Onsager's bound for 45 ions in a round harmonic trap

45 classical point ions move in three dimensions: 25 of kind A (charge q = 1) and 20 of kind B (charge q = 13). A pair at distance r has the energy qq′/r, and the trap gives each particle qρ²/2, where ρ is its distance from the centre. Enclose the lowest energy E₀.

Bounds are rounded outwards (lower ones down, upper ones up). Gaps come from the printed bounds.

Onsager's idea is to smear each charge over a ball of radius a. By Newton's theorem that can only lower the repulsions, and it adds the self-energy 3q²/(5a). The result is a charged fluid, whose energy is convex in its density, so it can't lie below the fluid's equilibrium.

The fluid. A layer that encloses the charge y balances at ρ³ = y, and adds (3/2)(y²)^(1/3) per unit charge, whose integral is 0.9(y⁵)^(1/3). Here y runs from 0 to 285, so ρ runs from 0 to 6.5808 and the energy is 11108.38.

Smearing also raises a particle's trap energy by (3/10)qa². The two costs are least at a³ = q, when the ball has the fluid's density, and then total 0.9q²/a. The table uses the unrounded a.
kind | a | cost each | cost in all
A | 1 | 0.9 | 22.50
B | 2.3513 | 64.68667 | 1293.73
Subtracting 1316.23 gives E₀ ≥ 9792.1.

The best of 300 numerical descents gives 9792.1 ≤ E₀ ≤ 9812.0. Its particles lie at these ρ:
kind | fluid | crystal | 2a | median distance to the nearest particle of any kind
A | 0.00–6.58 | 6 at 2.22–2.42, 19 at 5.89–6.09 | 2.00 | 2.00
B | 0.00–6.58 | 1 at 0.61, 19 at 4.66–4.95 | 4.70 | 3.01

Overlapping balls account for 15.7% of the gap (uncertified, from unrounded values): 6 AA pairs within 2.00, the closest at 1.58 (under 0.1%); 75 AB pairs within 3.35, the closest at 2.65 (1.0%) and 52 BB pairs within 4.70, the closest at 3.77 (14.7%). The rest is the smeared crystal's energy above the fluid's. Relative to the correlation energy, 1296, by which the crystal undercuts the 11108.38 of the fluid, the gap is 1.5%. Other shapes, each at its best size, do no better:
smearing | lower bound | gap
hollow spheres | 9726.4 | 6.6%
Gaussian clouds | 9747.5 | 5.0%
balls of one radius, 2.286 | 9767.8 | 3.4%

By the virial theorem the trap holds a third of E₀, so in any ground state its energy is between 3264.0 and 3270.7.